Density-matrix bounds for thioformamide (H₂NCHS) as it twists about C–N, (8e, 7o)

The model geometry is planar Cs, with these bond lengths in Å: C–N 1.34; C–S 1.64; N–H1 1.01; N–H2 1.01; C–H3 1.10. Angles: S–C–N 126°, H1–N–C 122°, H2–N–C 119°, H3–C–N 112°. Dihedral: H1–N–C–S 180°. From there the two halves turn rigidly about C–N, until the dihedral H1–N–C–S is θ = 180°, 160°, 140°, 125°, 110°, 100° and 90°. At each point H is the Coulomb Hamiltonian of 8 electrons in the 7 natural orbitals of a singlet CASSCF/cc-pVDZ solution, with 12 inner orbitals kept full. This finite model is defined by its integrals in double precision, and its lower bounds say nothing about the continuum.

Orbitals at 180° (main atomic weights):
1: π(C–S); S 3p 71%, C 2p 28%
2: σ(C–N, C–H3); N 2p 25%, C 2s 24%, C 2p 24%
3: σ(C–N, C–H3); C 2p 45%, H3 1s 24%, N 2p 22%
4: π(C–N); N 2p 81%, C 2p 12%
5: π*(C–N, C–S); C 2p 56%, S 3p 20%
6: σ*(C–N, C–H3); C 2s 33%, H3 1s 20%, C 2p 18%
7: σ*(C–N, C–H3); C 2p 44%, H3 1s 33%

E(θ) is H's lowest singlet eigenvalue, in millihartree (mEh) from −491.594 hartree. The correlation energy will mean its depth below the restricted Hartree–Fock solution of H that is reached from Φ, the closed-shell determinant of these orbitals with most weight in that state. How do the lower bounds hold up along this path, and do MP2 or coupled cluster fall below them?

Energy bounds are rounded outwards (lower ones down, upper ones up), and MP2, CCSD and CCSD(T) energies towards E. The bounds' gaps, and the percentages that follow, come from the printed numbers.

⟨H⟩ is linear in the one- and two-electron density matrices (the moments), so its minimum under conditions that every state obeys is a lower bound, here certified in interval arithmetic. The minimizing moments are called the optimum. With annihilators a, occupations n = a†a and their total N, ⟨B†B⟩ ≥ 0 for any linear combination B of monomials aa (D), a†a† (Q) or a†a (G). For aaa (T1) or a†aa (T2), the three-electron terms cancel in ⟨B†B + BB†⟩ ≥ 0. The moments are spin-invariant, and obey the sum rules ⟨X(N − 8)⟩ = ⟨XS_z⟩ = 0 for X = 1 or a†a.

Full CI gives the trial state Ψ, which is numerically exact, so the gaps below are the lower bounds' own slack.
θ | natural occupations | weight of Φ | correlation energy | E ≤
180° | 1.99 1.98 1.98 1.97 0.04 0.02 0.02 | 0.96 | 70.0 | −70.452
160° | 1.99 1.98 1.98 1.97 0.04 0.02 0.02 | 0.96 | 69.5 | −65.036
140° | 1.98 1.98 1.98 1.96 0.06 0.02 0.02 | 0.95 | 68.1 | −50.480
125° | 1.99 1.98 1.98 1.93 0.08 0.02 0.02 | 0.94 | 68.0 | −37.198
110° | 2.00 1.99 1.98 1.91 0.10 0.02 0.01 | 0.93 | 68.4 | −25.484
100° | 2.00 1.99 1.98 1.90 0.11 0.02 0.01 | 0.93 | 68.6 | −20.236
90° | 2.00 1.99 1.98 1.89 0.11 0.02 0.01 | 0.93 | 68.3 | −18.058

Lower bounds, with each gap as a share of the correlation energy:
θ | DQ | DQG | DQG+T1 | DQG+T1+T2
180° | −257.2 (267%) | −75.18 (6.8%) | −71.878 (2.0%) | −70.630 (0.25%)
160° | −250.1 (266%) | −69.91 (7.0%) | −66.507 (2.1%) | −65.215 (0.26%)
140° | −225.3 (257%) | −55.77 (7.8%) | −52.080 (2.3%) | −50.652 (0.25%)
125° | −196.4 (234%) | −42.57 (7.9%) | −38.737 (2.3%) | −37.345 (0.22%)
110° | −168.1 (209%) | −30.81 (7.8%) | −26.853 (2.0%) | −25.602 (0.17%)
100° | −151.6 (191%) | −25.41 (7.5%) | −21.437 (1.8%) | −20.336 (0.15%)
90° | −142.2 (182%) | −22.73 (6.8%) | −18.905 (1.2%) | −18.140 (0.12%)
mean seconds | 0.1 | 0.3 | 0.5 | 4.5

Next is the DQG optimum, uncertified. An eigenvalue is the least value of a condition's mean square over B with coefficients of norm 1 (– if above −10⁻⁵).
θ | DQG gap | largest difference from Ψ's occupations | T1 eigenvalue | T2 eigenvalue | gap closed by T1
180° | 4.728 | 0.0053 | −0.0030 | −0.0048 | 70%
160° | 4.874 | 0.0056 | −0.0031 | −0.0049 | 70%
140° | 5.29 | 0.0066 | −0.0034 | −0.0054 | 70%
125° | 5.372 | 0.0068 | −0.0033 | −0.0053 | 71%
110° | 5.326 | 0.0066 | −0.0032 | −0.0052 | 74%
100° | 5.174 | 0.0063 | −0.0032 | −0.0050 | 77%
90° | 4.672 | 0.0055 | −0.0031 | −0.0049 | 82%

At 180°, Ψ has the leading weights |2222000⟩ 0.960, |2220200⟩ 0.010, |2112011⟩ 0.0053 (digits are occupations of that point's natural orbitals, in order). The DQG optimum violates T1, for example on orbitals 3 [σ(C–N, C–H3)] and 6, 7 [σ*(C–N, C–H3)]. For B = a₇↑a₆↑a₃↑ (braces are anticommutators), {B†, B} = n₃↑n₆↑n₇↑ + (1−n₃↑)(1−n₆↑)(1−n₇↑) = 1 − n₃↑ − n₆↑ − n₇↑ + n₃↑n₆↑ + n₃↑n₇↑ + n₆↑n₇↑ has the mean 0.0002 in Ψ, but −0.0009 in that optimum. Alone, this inequality gives E ≥ −75.12, closing 1.3% of the gap.

That optimum also violates T2, for example on orbitals 2, 3 [σ(C–N, C–H3)] and 6, 7 [σ*(C–N, C–H3)]. Take B₁ = a†₃↓a₇↑a₂↑ and B₂ = a†₃↓a₆↑a₃↑.
rounded mean of | Ψ | DQG
{B₁†, B₁} = n₂↑(1−n₃↓)n₇↑ + (1−n₂↑)n₃↓(1−n₇↑) = n₃↓ − n₂↑n₃↓ + n₂↑n₇↑ − n₃↓n₇↑ | 0.0079 | 0.0105
{B₂†, B₂} = n₃↑(1−n₃↓)n₆↑ + (1−n₃↑)n₃↓(1−n₆↑) | 0.0052 | 0.0023
{B₁†, B₂} = [(1−n₃↓) + n₃↓]a†₂↑a†₇↑a₆↑a₃↑ = a†₂↑a†₇↑a₆↑a₃↑ | 0.0059 | 0.0060
In the last column the cross term's size exceeds the Cauchy–Schwarz limit √(0.0105×0.0023) = 0.0049. For B = B₁ − 2B₂, ⟨B†B + BB†⟩ = 0.0105 + 4×0.0023 − 4×0.0060 = −0.0043, against 0.0051 in Ψ. Alone, this 2×2 block gives E ≥ −75.13, closing 1.1% of the gap.

At 125°, where the DQG gap is largest in mEh, Ψ has the leading weights |2222000⟩ 0.942, |2220200⟩ 0.033, |2202020⟩ 0.0051. The DQG optimum violates T2, for example on orbitals 2 [σ(C–N)], 3 [σ(C–H3)], 5 [π*(C–S)] and 6 [σ*(C–H3)]. Take B₁ = a†₂↓a₆↑a₅↑, B₂ = a†₅↓a₆↑a₂↑ and B₃ = a†₅↓a₆↑a₃↑.
rounded mean of | Ψ | DQG
{B₁†, B₁} = (1−n₂↓)n₅↑n₆↑ + n₂↓(1−n₅↑)(1−n₆↑) = n₂↓ − n₂↓n₅↑ − n₂↓n₆↑ + n₅↑n₆↑ | 0.9464 | 0.9485
{B₂†, B₂} = n₂↑(1−n₅↓)n₆↑ + (1−n₂↑)n₅↓(1−n₆↑) | 0.0079 | 0.0058
{B₃†, B₃} = n₃↑(1−n₅↓)n₆↑ + (1−n₃↑)n₅↓(1−n₆↑) | 0.0030 | 0.0012
{B₁†, B₂} = −[n₆↑ + (1−n₆↑)]a†₅↑a†₅↓a₂↓a₂↑ = −a†₅↑a†₅↓a₂↓a₂↑ | 0.0129 | 0.0316
{B₁†, B₃} = [n₆↑ + (1−n₆↑)]a†₅↑a†₅↓a₃↑a₂↓ = a†₅↑a†₅↓a₃↑a₂↓ | −0.0072 | −0.0245
{B₂†, B₃} = [(1−n₅↓)n₆↑ − n₅↓(1−n₆↑)]a†₂↑a₃↑ = −(n₅↓ − n₆↑)a†₂↑a₃↑ | 0.0028 | 0.0020
For B = B₁ − 8B₂ + 16B₃, the last column gives ⟨B†B + BB†⟩ = 0.9485 + 64×0.0058 + 256×0.0012 − 16×0.0316 − 32×0.0245 − 256×0.0020 = −0.1747, against 1.0664 in Ψ. Alone, this 3×3 block gives E ≥ −42.54, closing 0.6% of the gap.

That optimum also violates T1, for example on orbitals 3 [σ(C–H3)], 6 [σ*(C–H3)] and 7 [σ*(C–N)]. For B = a₇↑a₆↑a₃↑, {B†, B} = n₃↑n₆↑n₇↑ + (1−n₃↑)(1−n₆↑)(1−n₇↑) = 1 − n₃↑ − n₆↑ − n₇↑ + n₃↑n₆↑ + n₃↑n₇↑ + n₆↑n₇↑ has the mean 0.0006 in Ψ, but −0.0005 in that optimum. Alone, this inequality gives E ≥ −42.55, closing 0.4% of the gap.

At 90°, Ψ has the leading weights |2222000⟩ 0.930, |2220200⟩ 0.051, |2202020⟩ 0.0074. The DQG optimum violates T2, for example on orbitals 3 [σ(C–H3)], 4 [π(C–S)], 5 [π*(C–S)] and 6 [σ*(C–H3)]. Take B₁ = a†₄↓a₅↑a₃↑ and B₂ = a†₃↓a₆↑a₃↑.
rounded mean of | Ψ | DQG
{B₁†, B₁} = n₃↑(1−n₄↓)n₅↑ + (1−n₃↑)n₄↓(1−n₅↑) = n₄↓ − n₃↑n₄↓ + n₃↑n₅↑ − n₄↓n₅↑ | 0.0597 | 0.0604
{B₂†, B₂} = n₃↑(1−n₃↓)n₆↑ + (1−n₃↑)n₃↓(1−n₆↑) | 0.0012 | 0.0003
{B₁†, B₂} = −[n₃↑ + (1−n₃↑)]a†₃↓a†₅↑a₆↑a₄↓ = −a†₃↓a†₅↑a₆↑a₄↓ | −0.0057 | −0.0089
In the last column the cross term's size exceeds the Cauchy–Schwarz limit √(0.0604×0.0003) = 0.0043. For B = B₁ + 5B₂, ⟨B†B + BB†⟩ = 0.0604 + 25×0.0003 − 10×0.0089 = −0.0211, against 0.0327 in Ψ. Alone, this 2×2 block, the better of two tried, gives E ≥ −22.53, closing 4.3% of the gap.

MP2, CCSD (iterated from the CISD amplitudes) and CCSD(T) are floating-point values for the same H, on the restricted Hartree–Fock solution that Φ relaxes to.
θ | HOMO–LUMO gap (hartree) | MP2 | CCSD | CCSD(T)
180° | 0.60 | −55.2 | −69.48 | −70.24
160° | 0.59 | −49.6 | −64.01 | −64.82
140° | 0.52 | −33.2 | −49.36 | −50.25
125° | 0.49 | −17.3 | −36.35 | −37.008
110° | 0.49 | −3.6 | −24.94 | −25.351
100° | 0.49 | 2.5 | −19.81 | −20.134
90° | 0.50 | 4.8 | −17.68 | −17.971
All the values shown lie above the upper bounds, and so above E.

One point's lower bound and another's upper bound enclose E(90°) − E(180°), which the trial energies put at 52.394.
conditions | at least | at most | width over that
DQG | −22.73 − (−70.452) = 47.722 | −18.058 − (−75.18) = 57.122 | 18%
DQG+T1 | −18.905 − (−70.452) = 51.547 | −18.058 − (−71.878) = 53.82 | 4.3%
DQG+T1+T2 | −18.140 − (−70.452) = 52.312 | −18.058 − (−70.630) = 52.572 | 0.50%
DQG proves that 180° is the lowest of these points in this orbital space, whereas DQ cannot rule out 160°, 140°, 125°, 110°, 100° or 90°.